13 + 2 unequal charges on the sphere S² with the Gaussian core exp(−3r²)

15 classical particles lie on the unit sphere in ℝ³: 13 of kind A with charge q = 1 and 2 of kind B with charge q = 4. A pair at chord distance r has the energy qq′ times exp(−3r²). Enclose the lowest total energy E₀.

Bounds are rounded outwards (lower ones down, upper ones up). Unless stated otherwise, gaps come from the printed bounds, and shares of the gap are rounded so that they add up.

With t = x·y = 1 − r²/2, two unit charges have f(t) = exp(6t − 6). The zonal polynomials of S² are P₁ = t, P₂ = (3t² − 1)/2, P₃ = (5t³ − 3t)/2, P₄ = (35t⁴ − 30t² + 3)/8, … By the addition theorem, Σ_ij z_i z_j P_k(t_ij) ≥ 0 for any weights z.

First take z = q. Then any h = Σ c_k P_k ≤ f with c₁, c₂, … ≥ 0 gives E₀ ≥ [441c₀ − 45h(1)]/2, as Σq = 21 and Σq² = 45. That is the Delsarte–Yudin problem for M = 49/5 ≈ 9.8 equal particles. If their low multipoles vanished, a particle's partners would have Σ t^j = M⟨t^j⟩ − 1, with the uniform average ⟨t^j⟩, that is −1, 2.2667, −1, 0.96, −1, … The best h of degree m touches f at the nodes t of their Gauss or Radau rule, with weights w, and proves 22.5 Σ w f. The table uses the unrounded t and w.
m | t (w) | f(t) | lower bound
1 | −0.114 (8.8) | 0.001253 | 0.24
2 | −1 (2.09), 0.162 (6.71) | 6.144×10⁻⁶, 0.006567 | 0.99
3 | −0.671 (3.88), 0.326 (4.92) | 4.436×10⁻⁵, 0.01750 | 1.94
4 | −1 (0.48), −0.578 (3.67), 0.346 (4.64) | 6.144×10⁻⁶, 7.740×10⁻⁵, 0.01978 | 2.07

A single h touches f at the same t for all pairs, whatever their charges. Instead give pairs of the kinds a and b their own h_ab = c_ab + Σ G_k[a, b] P_k ≤ f. If the matrices G_k are positive semidefinite, each multipole term T_k = ½ Σ_ij q_i q_j G_k[a_i, a_j] P_k(t_ij) is nonnegative, and E is a constant plus Σ_pairs qq′(f − h_ab) + Σ T_k. A certificate of degree 4, checked in interval arithmetic, is
h_AA = 0.055086 + 0.14501 P₁ + 0.15552 P₂ + 0.11006 P₃ + 0.04446 P₄
h_AB = 0.033936 + 0.07889 P₁ + 0.07542 P₂ + 0.04162 P₃ + 0.01116 P₄
h_BB = 0.019276 + 0.04292 P₁ + 0.03658 P₂ + 0.01574 P₃ + 0.00281 P₄
The G_k pass an exact positivity test, with determinants 2.0×10⁻⁷, 7.5×10⁻⁷, 1.2×10⁻⁷, 3.9×10⁻⁷. The constant is qq′c_ab for each pair, less ½q² Σ_k G_k[a, a] for each particle:
E₀ ≥ 78 × 0.055086 + 104 × 0.033936 + 16 × 0.019276 − 6.5 × 0.45505 − 16 × 0.09805 = 3.607843.

Semidefinite programs give the best certificates. The middle columns are the dual optimum's nearest shell with at least 0.05 partners, as t (partners), and are uncertified.
degree | A around A | A around B | B around B | lower bound | seconds
1 | −0.034 (12) | −0.132 (13) | −0.23 (1) | 0.28 | 0.09
2 | 0.278 (9.19) | 0.138 (9.48) | 0.0002 (1) | 1.25 | 0.1
4 | 0.584 (4.95) | 0.315 (6.81) | 0.137 (0.62) | 3.609 | 0.1
5 | 0.612 (4.39) | 0.362 (5.59) | 0.172 (1) | 3.905 | 0.2
6 | 0.616 (4.29) | 0.386 (4.98) | 0.219 (1) | 3.9921 | 0.2
10 | 0.618 (4.25) | 0.386 (4.98) | 0.219 (1) | 3.9969 | 0.3
18 | 0.619 (4.23) | 0.386 (4.98) | 0.219 (1) | 3.9984 | 0.7

The best of 800 numerical descents (point group C2v) has its nearest pairs in these ranges (up to four in a row).
pairs | t (partners) | energy of all such pairs
A around A | 0.67 to 0.55 (4.15), 0.02 to −0.06 (1.54), −0.16 to −0.17 (1.54), −0.24 to −0.29 (1.38) | 2.63443
A around B | 0.44 to 0.39 (6), −0.29 (4), −0.46 (1), −0.9 (2) | 1.42840
B around B | −0.57 (1) | 0.00131
So 3.9984 ≤ E₀ ≤ 4.0642. Relative to the upper bound, the gap is 49% with a single h of degree 4, and with matrices 93% at degree 1, 69% at 2, 11% at 4, 3.9% at 5, 1.8% at 6, 1.7% at 10 and 1.6% at 18.

From unrounded values, the last gap comes from f − h on BB pairs (25%), f − h on AB pairs (17%), f − h on AA pairs (16%), T₅ (9%) and other terms, each no larger (33% in all). In the degree-18 certificate, the top eigenvectors of G₁, G₂, …, times the charges, weight a B 2.07, 1.78, 1.31, 0.58, −0.39, −1.77 times as much as an A, against the charge ratio 4.